Building Bazley's bound for ¹Σ⁺ and ³Σ⁺ in LiH₂³⁺ (line with spacings R and 2R, R = 1.25 bohr)

Two electrons move in the continuum around fixed nuclei: H(1), H(2) and Li lie on a line in that order, with spacings R and 2R, where R = 1.25. In atomic units Ĥ = h₁ + h₂ + 1/r₁₂, with h = −∇²/2 − 1/r_H(1) − 1/r_H(2) − 3/r_Li. Energies omit the nuclear repulsion, 1/1.25 + 3/2.5 + 3/3.75 = 2.8. The point group is C∞v, of whose rotations about the z axis only multiples of 45° are used to sort the states. In each of the sectors ¹Σ⁺ (totally symmetric) and ³Σ⁺, the levels are E₀ ≤ E₁ ≤ …, with each multiplet counted once. Which configurations carry the lower bound on E₀?

Bounds are rounded outwards (lower ones down, upper ones up). Gaps and percentages come from the printed numbers.

The states of h below −0.81 are counted by the eigenvalues above 1 of its Birman–Schwinger kernel. Expanding that in 1518 Sturmians, with a bound on the rest, shows that eigenvalue number 19 is at most 0.958, so there are only 18: 8×σ + 4×π + δ. Gaussian orbitals |i⟩ approximate those, and 5×σ + 2×π more, marked °, allow for correlation. Bounds on their residuals prove h ≥ Σ eᵢ|i⟩⟨i| − 0.81(1 − P), where P projects on all 27. These are the main ones used below, with their radius about the centre of charge, their mean inverse distance from each kind of centre (which shows where they sit) and their e:

orbital | √⟨r²⟩ | ⟨1/r_H(1)⟩ | ⟨1/r_H(2)⟩ | ⟨1/r_Li⟩ | e
1σ | 1.36 | 0.27 | 0.40 | 3.00 | −5.169
2σ | 1.76 | 0.79 | 1.18 | 0.46 | −2.426
3σ | 2.07 | 0.78 | 0.65 | 0.63 | −1.829
4σ | 2.7 | 0.22 | 0.29 | 0.78 | −1.622
5σ | 3.0 | 0.57 | 0.69 | 0.40 | −1.237
6σ | 3.1 | 0.48 | 0.42 | 0.43 | −1.037
8σ | 4.8 | 0.16 | 0.20 | 0.38 | −0.844
12σ° | 2.6 | 0.35 | 0.45 | 1.91 | 0.074
13σ° | 1.9 | 0.85 | 0.57 | 2.05 | 0.374

Without repulsion a configuration has its bare energy, the sum of its e. A state with an electron outside P is only known to lie above −5.169 − 0.81 = −5.979, a ceiling on every bound from these orbitals. Bazley's projection restores part of the repulsion: by Cauchy–Schwarz, 1/r₁₂ is at least the operator that is (Q r₁₂ Q)⁻¹ on a set Q of configurations and 0 elsewhere, so that replacement lowers every level. A bound is set either by an eigenvalue of the matrix inside Q or by something left outside. Q starts from the lowest configuration. Each later step adds the lowest one outside if that holds the bound down, and otherwise the one that gains most at that step. The first few give a certificate: with their bare energies D on a diagonal and a rounded matrix M ≥ Q r₁₂ Q, completing squares in D + M⁻¹ − x leaves as many negative ones as there are eigenvalues below x. That is done with the exact M⁻¹ and shown rounded, without terms under 0.0005, and rounding M and x can leave it a little below the table's row for the same configurations. The conclusions use each table's last row, and not these short certificates.

¹Σ⁺ has 13·14/2 (σ⊗σ) + 6·7/2 (π⊗π) + 1·2/2 (δ⊗δ) = 113 configurations. From above, 128 correlated Gaussians give −8.6194, which leaves 1.7186 to recover from bare (1σ)².

added to Q | its bare energy | bound set by | E₀ ≥ | recovered
(1σ)² | −5.169 − 5.169 = −10.338 | Q's matrix | −8.969 | 79.7%
1σ 4σ | −5.169 − 1.622 = −6.791 | Q's matrix | −8.945 | 81.1%
1σ 12σ° | −5.169 + 0.074 = −5.095 | Q's matrix | −8.923 | 82.3%
1σ 13σ° | −5.169 + 0.374 = −4.795 | Q's matrix | −8.905 | 83.4%
1σ 8σ | −5.169 − 0.844 = −6.013 | Q's matrix | −8.883 | 84.7%
1σ 3σ | −5.169 − 1.829 = −6.998 | Q's matrix | −8.875 | 85.1%
1σ 6σ | −5.169 − 1.037 = −6.206 | Q's matrix | −8.865 | 85.7%
all 113 |  | Q's matrix | −8.765 | 91.5%

For the first three, with x = −8.926:

rows of M | rows of M⁻¹, to four decimals | diagonal of D + M⁻¹ − x
0.731  −0.171  −0.115 | 1.4261  0.1576  0.1353 | 0.0141
−0.171  1.847  −0.349 | 0.1576  0.5818  0.1366 | 2.7168
−0.115  −0.349  1.619 | 0.1353  0.1366  0.6567 | 4.4877

The quadratic form is about 4.488(v₃ + 0.030v₁ + 0.030v₂)² + 2.713(v₂ + 0.057v₁)² + 0.0014v₁². Outside Q nothing is below 1σ 2σ at −7.595, so E₀ ≥ −8.926, against the table's −8.923.

³Σ⁺ has 13·12/2 (σ⊗σ) + 6·5/2 (π⊗π) = 93 configurations. From above, 256 correlated Gaussians give −7.1956, which leaves 0.3994 to recover from bare 1σ 2σ.

added to Q | its bare energy | bound set by | E₀ ≥ | recovered
1σ 2σ | −5.169 − 2.426 = −7.595 | Q's matrix | −7.220 | 93.9%
1σ 3σ | −5.169 − 1.829 = −6.998 | Q's matrix | −7.209 | 96.6%
1σ 5σ | −5.169 − 1.237 = −6.406 | Q's matrix | −7.208 | 96.9%
2σ 4σ | −2.426 − 1.622 = −4.048 | Q's matrix | −7.207 | 97.1%
2σ 3σ | −2.426 − 1.829 = −4.255 | Q's matrix | −7.206 | 97.4%
2σ 12σ° | −2.426 + 0.074 = −2.352 | Q's matrix | −7.205 | 97.6%
1σ 6σ | −5.169 − 1.037 = −6.206 | Q's matrix | −7.205 | 97.6%
all 93 |  | Q's matrix | −7.199 | 99.1%

For the first three, with x = −7.21:

rows of M | rows of M⁻¹, to four decimals | diagonal of D + M⁻¹ − x
2.67  −0.72  0.27 | 0.4057  0.1120  −0.0091 | 0.0207
−0.72  2.55  −0.70 | 0.1120  0.4466  0.0830 | 0.6586
0.27  −0.70  3.40 | −0.0091  0.0830  0.3119 | 1.1159

The quadratic form is about 1.116(v₃ − 0.008v₁ + 0.074v₂)² + 0.652(v₂ + 0.173v₁)² + 0.0011v₁². Outside Q nothing is below 1σ 4σ at −6.791, so E₀ ≥ −7.21, against the table's −7.208.

Taking out of the full Q every configuration with an orbital of one symmetry lowers the bounds by:

orbitals | ¹Σ⁺ | ³Σ⁺
σ | 1.573 (to bare (1σ)²) | 0.396 (to bare 1σ 2σ)
π | 0.033 | 0.001
δ | under 0.001 | unused

The full bounds took 34 s. In the vector that attains each (uncertified), the slack comes from the projected repulsion and from replacing h by e. Those two parts reach from the unrounded bound up to that vector's own true energy, and so need not add up to the gap to the Gaussians' upper bound. That gap is also given relative to the ionization energy (the ion's ground energy, from a separate trial function, less this level's upper bound: −5.168 + 8.619 = 3.451 for ¹Σ⁺, −5.168 + 7.195 = 2.027 for ³Σ⁺).

sector | leading weights | true − projected repulsion | ⟨h₁ + h₂⟩ − bare | gap
¹Σ⁺ | (1σ)² 0.979, 1σ 4σ 0.0064 | 1.6386 − 1.4884 = 0.1502 | 0.0153 | 0.1456 (4.2%)
³Σ⁺ | 1σ 2σ 0.961, 1σ 3σ 0.036, 1σ 5σ 0.00064 | 0.3731 − 0.3722 = 0.0009 | 0.0020 | 0.0034 (0.17%)